Sharing out the kinetic energy in LiH₇⁹⁺ as a hexagonal umbrella

Nucleus 1 (charge 1) is at (0,0,0); nuclei 2–7 (charge 1) are at height z = −0.25, 0.5 from the z axis, at azimuths 0°, 60°, …, 300°; nucleus 8 (charge 3) is at (0,0,0.5). They are held fixed. An electron in ℝ³, at distances r₁, …, r₈ from them, has H = −½Δ − 1/r₁ − … − 1/r₇ − 3/r₈ in atomic units. How well do fragments of fewer than 8 nuclei bound its ground energy E from below?

Bounds are rounded outwards (lower ones down, upper ones up). Gaps, and the percentages of them closed, come from the printed bounds.

The point group C₆v makes the sites within {2–7} equivalent. The distances are
site | to 1 | to 2 | to 3 | to 4 | to 5 | to 6 | to 7 | to 8
1 | 0 | 0.559 | 0.559 | 0.559 | 0.559 | 0.559 | 0.559 | 0.5
2 | 0.559 | 0 | 0.5 | 0.866 | 1 | 0.866 | 0.5 | 0.901
8 | 0.5 | 0.901 | 0.901 | 0.901 | 0.901 | 0.901 | 0.901 | 0

If H is an average of Hamiltonians with charges on fewer sites, E is at least the average of their ground energies, since H's ground state is a trial state for each of these fragments. If each fragment's weight is shared among its images under C₆v, it's enough to match the total charges 1 on {1}, 6 on {2–7} and 3 on {8}. Single atoms do best with charge 10 each and the weights 1/10, 3/5 and 3/10, which gives E ≥ −50. For more sites, a search with linear programs picks weights, and charges in steps of 0.5. Beyond pairs it skips some sets of sites, favouring the most spread out. Pairs are certified in spheroidal coordinates, larger fragments by Birman–Schwinger.

With nearest-neighbour pairs:
−½Δ − 2/r₁ − 6/r₈ (sites 0.5 apart) ≥ −22.09, weight 1/2
−½Δ − 6/r₂ − 6/r₃ (sites 0.5 apart) ≥ −32.80, weight 1/2
The charges add up: (1/2)(2) = 1 on {1}; (1/2)(12) = 6 on {2–7}; (1/2)(6) = 3 on {8}. So E ≥ −(1/2)(22.09) − (1/2)(32.80) ≥ −27.45.

With all pairs:
−½Δ − 5/r₁ − 4.5/r₂ (sites 0.559 apart) ≥ −21.93, weight 1/5
−½Δ − 5/r₂ − 5/r₅ (sites 1 apart) ≥ −18.12, weight 21/100
−½Δ − 5/r₂ − 5/r₈ (sites 0.901 apart) ≥ −18.90, weight 49/100
−½Δ − 5.5/r₂ − 5.5/r₈ ≥ −21.99, weight 1/10
The charges add up: (1/5)(5) = 1 on {1}; (1/5)(4.5) + (21/100)(10) + (49/100)(5) + (1/10)(5.5) = 6 on {2–7}; (49/100)(5) + (1/10)(5.5) = 3 on {8}. So E ≥ −(1/5)(21.93) − (21/100)(18.12) − (49/100)(18.90) − (1/10)(21.99) ≥ −19.66.

With triples:
−½Δ − 3/r₁ − 2.5/r₂ − 2.5/r₅ (sites 0.559, 0.559, 1 apart) ≥ −13.47, weight 1/9
−½Δ − 3/r₁ − 2.5/r₂ − 2.5/r₈ (sites 0.559, 0.5, 0.901 apart) ≥ −13.99, weight 2/9
−½Δ − 3.5/r₂ − 3.5/r₅ − 3.5/r₈ (sites 1, 0.901, 0.901 apart) ≥ −15.38, weight 4/9
−½Δ − 4/r₂ − 4/r₅ − 4/r₈ ≥ −18.41, weight 2/9
The charges add up: (1/9)(3) + (2/9)(3) = 1 on {1}; (1/9)(5) + (2/9)(2.5) + (4/9)(7) + (2/9)(8) = 6 on {2–7}; (2/9)(2.5) + (4/9)(3.5) + (2/9)(4) = 3 on {8}. So E ≥ −(1/9)(13.47) − (2/9)(13.99) − (4/9)(15.38) − (2/9)(18.41) ≥ −15.54.

With quadruples:
−½Δ − 1.5/r₁ − 2/r₂ − 2/r₅ − 2.5/r₈ (sites 0.559, 0.559, 0.5, 1, 0.901, 0.901 apart) ≥ −11.65, weight 1/3
−½Δ − 1.5/r₁ − 2.5/r₂ − 2.5/r₅ − 3/r₈ ≥ −14.45, weight 1/3
−½Δ − 3/r₂ − 3/r₄ − 3/r₆ − 3.5/r₈ (sites 0.866, 0.866, 0.901, 0.866, 0.901, 0.901 apart) ≥ −18.13, weight 1/3
The charges add up: (1/3)(1.5) + (1/3)(1.5) = 1 on {1}; (1/3)(4) + (1/3)(5) + (1/3)(9) = 6 on {2–7}; (1/3)(2.5) + (1/3)(3) + (1/3)(3.5) = 3 on {8}. So E ≥ −(1/3)(11.65) − (1/3)(14.45) − (1/3)(18.13) ≥ −14.75.

All 8 nuclei together, with 16 Sturmian shells each, give −14.4595 ≤ E ≤ −14.4515 in 2.8 s. Gaps are measured from −14.4515.
fragments | site sets tried | lower | gap/(−E) | previous gap closed | added time
atoms | 3 | −50 | 246% | – | –
nearest-neighbour pairs | 2 | −27.45 | 90% | 63% | 0.5 s
all pairs | 6 | −19.66 | 36% | 60% | 0.4 s
triples | 8 | −15.54 | 7.5% | 79% | 14 s
quadruples | 8 | −14.75 | 2.1% | 73% | 27 s

By weight, the chosen pairs are 0.853 apart, against 0.731 over all 28 pairs. Searching again without one pair and its equivalents takes −19.66 to −23.27 for {2,8}, −19.89 for {2,5} and −19.75 for {1,2}. The pair bound lets each fragment choose its own state, with these uncertified moments:
state | ⟨−½Δ⟩ | ⟨1/r⟩ at 1 | ⟨1/r⟩ at 2–7 | ⟨1/r⟩ at 8
{1,2}, charges 5, 4.5 | 11.8 | 4.06 | 2.98 | –
{2,5}, charges 5, 5 | 11.0 | – | 2.91 | –
{2,8}, charges 5, 5 | 10.9 | – | 2.98 | 2.98
{2,8}, charges 5.5, 5.5 | 13.3 | – | 3.21 | 3.21
all 8 | 4.5 | 2.58 | 1.55 | 2.38
On average they pay 11.3 of kinetic energy for 31.0 of attraction, where the real state pays 4.5 for 19.0.